Glauber dynamics of the Ising antiferromagnet in a field on the breathing pyrochlore lattice

Every site of the breathing pyrochlore lattice (each site has 3 up-tetrahedron bonds and 3 down-tetrahedron bonds) has a spin + or −. A configuration's weight has a factor 3/4 per up-tetrahedron bond with equal spins, 3/5 per down-tetrahedron bond with equal spins and 3 per +. At rate 1 each site is redrawn given the rest. Bound the generator's least nonzero decay rate Δ, for all large periodic systems whose sides are multiples of 6 cells.

All bounds and ranges are rounded outwards (lower limits down, upper ones up). The percentage width comes from the printed bounds.

Dobrushin's bound. A one-site difference between two coupled copies heals at rate 1. It spreads to a neighbour no faster than its influence, the total variation by which it changes that neighbour's law. So Δ ≥ 1 − Σ influence. Throughout, outside neighbours are treated as independent, even if shared or adjacent, which only adds cases. A site's law, as one neighbour (the partner) changes, with one row for each value of its odds:
other neighbours | odds +:− without the partner | P(+) if the partner is +, − | influence (decimals rounded up)
up-tetrahedron bond (largest only):
up-tetrahedron ++, down-tetrahedron +++ | 729:2000 | 2187/10187, 243/743 | 0.1124
up-tetrahedron ++, down-tetrahedron ++− | 81:80 | 243/563, 27/47 | 0.1429
up-tetrahedron ++, down-tetrahedron +−− | 45:16 | 135/199, 15/19 | 420/3781
up-tetrahedron +−, down-tetrahedron +++ | 81:125 | 243/743, 108/233 | 0.1365
up-tetrahedron +−, down-tetrahedron ++− | 9:5 | 27/47, 12/17 | 105/799
up-tetrahedron +−, down-tetrahedron +−− | 5:1 | 15/19, 20/23 | 35/437
up-tetrahedron −−, down-tetrahedron +++ | 144:125 | 108/233, 192/317 | 0.1422
up-tetrahedron −−, down-tetrahedron ++− | 16:5 | 12/17, 64/79 | 140/1343
down-tetrahedron bond (largest only):
up-tetrahedron +++, down-tetrahedron ++ | 729:1600 | 2187/10187, 243/563 | 0.2170
up-tetrahedron +++, down-tetrahedron +− | 81:64 | 243/563, 135/199 | 0.2468
up-tetrahedron +++, down-tetrahedron −− | 225:64 | 135/199, 375/439 | 0.1759
up-tetrahedron ++−, down-tetrahedron ++ | 81:100 | 243/743, 27/47 | 0.2475
up-tetrahedron ++−, down-tetrahedron +− | 9:4 | 27/47, 15/19 | 192/893
up-tetrahedron +−−, down-tetrahedron ++ | 36:25 | 108/233, 12/17 | 960/3961
up-tetrahedron +−−, down-tetrahedron +− | 4:1 | 12/17, 20/23 | 64/391
up-tetrahedron −−−, down-tetrahedron ++ | 64:25 | 192/317, 64/79 | 0.2045
With the largest influences rounded up, 1 − (3·0.1429 + 3·0.2475) is about −0.17, so it fails.

Pairs. Minus the generator is a sum H of projectors hₓ = 1 − (conditional average over site x), which commute unless adjacent, so H² ≥ H + Σ{h,h′} over bonds. Also {h,h′} ≥ −c(h + h′), with c the two sites' maximal correlation given the rest. The largest distinct values:
bond | their odds without each other | joint weights | c²
up-tetrahedron | 81:80, 81:80 | [[6561,8640], [8640,6400]] | 0.0204
down-tetrahedron | 81:100, 81:100 | [[6561,13500], [13500,10000]] | 0.06121
So the largest c on each bond equals the largest influence, and this gains nothing on Dobrushin.

Clusters. A semidefinite program shares the products in H² among the bonds and the connected sets of k sites, so that each set's Σb{h,h′} + Σah is ≥ 0 for every boundary. Then Δ ≥ 1 − Σa, summed over the sets that contain a site.
k | shapes | boundary cases | Δ ≥ (each a constant) | Δ ≥ (each a depends on the neighbours) | unknowns in the latter | seconds
2 | 2 | 156 | fails (≈ −0.17) | fails (≈ −0.013) | 48 | 0.08
3 | 3 | 1692 | 0.419 | 0.460 | 185 | 4
Without the positive products of non-neighbours, k = 3 gives 0.460.

Upper bound. Δ ≤ ⟨H²⟩/⟨H⟩ for any test function. Take Σεₓuₓ, with u = 1, −1 on +, − and ε having phases in multiples of π/3 whose differences have mean cosine −1/3 on up-tetrahedron bonds and −1/3 on down-tetrahedron bonds (averaging over the pattern's symmetric images gives every such bond that mean). With dₓ = hₓuₓ, the ratio is 1 + 2Σ_bonds Re(ε*ε′)⟨dd′⟩/Σ_sites |ε|²⟨d²⟩. Each average lies between its extremes over all boundary conditions of a surrounding patch:
patch | ⟨d²⟩ | ⟨dd′⟩ up-tetrahedron | ⟨dd′⟩ down-tetrahedron | Δ ≤
10 sites (0.03 s) | 0.674 to 0.888 | 0.067 to 0.115 | 0.119 to 0.204 | 0.791
14 sites (0.05 s) | 0.696 to 0.879 | 0.072 to 0.112 | 0.123 to 0.204 | 0.779
20 sites (1 s) | 0.723 to 0.871 | 0.076 to 0.11 | 0.13 to 0.202 | 0.764
Per cell, the last is 1 + (−4·0.076 − 4·0.13)/(4·0.871). So 0.460 ≤ Δ ≤ 0.764, a width of 40% of the upper bound.